Second-order bounds on the number of promoted electrons in isocyanuric acid

Isocyanuric acid, C₃H₃N₃O₃, is the planar ring NH–C(O)–NH–C(O)–NH–C(O), numbered 1 to 6 in that order, with O7 on C2, O8 on C4 and O9 on C6. The ring atoms lie on a circle in the yz plane, with z pointing from its centre to N1 and numbers increasing from +z towards +y, and outside bonds are radial. Its bonds, and their symmetric copies, are N1–C2 = 1.39, C2–O7 = 1.21 and N–H = 1.01 Å. Ĥ is the Coulomb Hamiltonian of 12 π electrons (54 more are frozen) in 9 orbitals: π₁² π₂² π₃² π₄² π₅² π₆² of Hartree–Fock (RHF) in cc-pVDZ, and the 3 virtual π combinations closest to the STO-3G space. Its rounded integrals define a finite-basis problem, not the continuum one. Energies are in Eh, with totals counted from E(RHF) = −503.417 Eh. The Fock levels are π₁ −0.710, π₂ −0.612, π₃ −0.612, π₄ −0.463, π₅ −0.463, π₆ −0.445, π₇ 0.215, π₈ 0.215 and π₉ 0.343. Percentages are uncertified weights of vectors in excitations i → a of the RHF determinant (only the largest are listed).

ψ is the lowest of 1292 ¹A₁ states (in C₂v), and A is the number of promoted electrons, the total occupation of the orbitals that RHF leaves empty. Operators are projected on these states. Enclose ⟨A⟩ in ψ with a width quadratic in the error of the trial states φ: the normalized Møller–Plesset wavefunctions through a given order. A sharp floor under the second level may be used. Bounds are rounded outwards. Widths are taken from the printed bounds; other table entries, intermediate steps and diagnostics use unrounded values.

As exceptions, shares of the width and ratios quoted in the text come from the printed numbers. The bound s on the sine of φ's angle to ψ is rounded up.

The one-electron matrix of A has the rounded eigenvalues 0 (×6), 1 (×3). Filling the unrounded ones from either end with 6 pairs gives A₋ = 0 ≤ A ≤ A₊ = 6. The second ¹A₁ level (53% π₆ → π₈), rounded down, is β = 0.343. A verified Cholesky factorization of Ĥ − β plus a rank-one term proves that only ψ lies below it (this step needs the whole matrix, and is not timed below). Let E and a be the means in φ, r = (Ĥ − E)φ, σ = ‖r‖ and f = (A − a)φ. By Temple and Eckart, the sine of φ's angle to ψ is at most s = σ/√(σ² + (β − E)²).

For x ⊥ φ, subtracting [Ĥ, |x⟩⟨φ| − |φ⟩⟨x|] from A leaves ⟨A⟩ unchanged since ψ is an eigenstate (the hypervirial theorem). In φ, the mean becomes a′ = a − 2⟨r, x⟩ and the spread ρ = ‖f − Kx‖, where K is Ĥ − E projected off φ. Splitting ψ along and across φ then puts ⟨A⟩ between a′ ∓ 2sρ + s²(A∓ − a′ ∓ 2σ‖x‖), and solving Kx ≈ f removes the term linear in s.

Order 3 has E = −0.0614 and σ = 0.02003, so s = 0.02003/√(0.02003² + 0.4044²) ≈ 0.0495. It has a = 0.1069, ‖f‖ = 0.4518 and ⟨r, f⟩ = −0.00568. On f, K has mean 1.0653 and root mean square 1.1018, so the best multiple is x = (1.0653/1.1018²) f = 0.878 f, with ρ = 0.4518×√(1 − (1.0653/1.1018)²) ≈ 0.115. With x minimizing ρ among m vectors f, Kf, …:
m | ms | ρ | ‖x‖ | a′ | 2sρ | lower | upper
0 | – | 0.452 | 0 | 0.1069 | 0.0447 | 0.06 | 0.17
1 | 3 | 0.115 | 0.396 | 0.1168 | 0.0114 | 0.105 | 0.143
2 | 7 | 0.0585 | 0.453 | 0.1195 | 0.00579 | 0.113 | 0.140
4 | 13 | 0.0131 | 0.494 | 0.1208 | 0.00130 | 0.119 | 0.137
8 | 19 | 0.00105 | 0.498 | 0.1210 | 0.000104 | 0.120 | 0.136
16 | 27 | 2.66×10⁻⁶ | 0.498 | 0.1210 | 2.63×10⁻⁷ | 0.120 | 0.136

At m = 8 the bounds are 0.1210 − 0.000104 − 0.00245×(0.121 + 0.020) and 0.1210 + 0.000104 + 0.00245×(5.879 + 0.020). The two terms in ρ are then 1.3% of the width, against 81% at m = 0. The last x is 5.0% RHF, 4.9% π₄ π₆ → π₇ π₉ and 4.9% π₅ π₆ → π₈ π₉, and its largest contributions to a′ − a are 0.00061 (RHF), 0.00053 (π₃ → π₈) and 0.00053 (π₂ → π₇).

Diagonalization gives 0.1219963, from which these errors are counted. Each row uses the first m within 15% of its best width, and the last column divides its width by 0.122, the distance from RHF's 0 to the uncertified true 0.122 (A₋ or A₊ marks a bound no better than that):
φ | dimension | σ | s | error of a | of the last a′ | width at m = 0 | m used | lower | upper | relative width
RHF | 1 | 0.256 | 0.598 | −0.12 | −0.12 | 2.2 | 0 | A₋ | 2.2 | 18
order 1 | 102 | 0.0930 | 0.229 | −0.071 | −0.021 | 0.51 | 2 | 0.06 | 0.43 | 3.0
order 2 | 879 | 0.0417 | 0.103 | −0.034 | −0.0045 | 0.24 | 4 | 0.112 | 0.183 | 0.58
order 3 | 1292 | 0.0200 | 0.0495 | −0.015 | −0.0010 | 0.11 | 8 | 0.120 | 0.136 | 0.13
order 4 | 1292 | 0.00988 | 0.0245 | −0.0063 | −0.00024 | 0.051 | 8 | 0.1216 | 0.1254 | 0.031
order 6 | 1292 | 0.00236 | 0.00585 | −0.00088 | −1.2×10⁻⁵ | 0.012 | 8 | 0.12197 | 0.12220 | 0.0019
order 8 | 1292 | 0.000520 | 0.00129 | −7.4×10⁻⁵ | −5.2×10⁻⁷ | 0.0026 | 16 | 0.1219955 | 0.1220055 | 8.2×10⁻⁵

For RHF the commutator gains less than 15%. From order 1 to order 8, s falls 180-fold, the plain width 200-fold and the corrected one 37000-fold. Every other configuration has A ≥ 1, so the RHF determinant has a weight of at least 0.8779945 in ψ. The largest changes of occupation from RHF are π₂ −0.022, π₆ −0.028, π₇ +0.046, π₈ +0.046 and π₉ +0.031 (uncertified).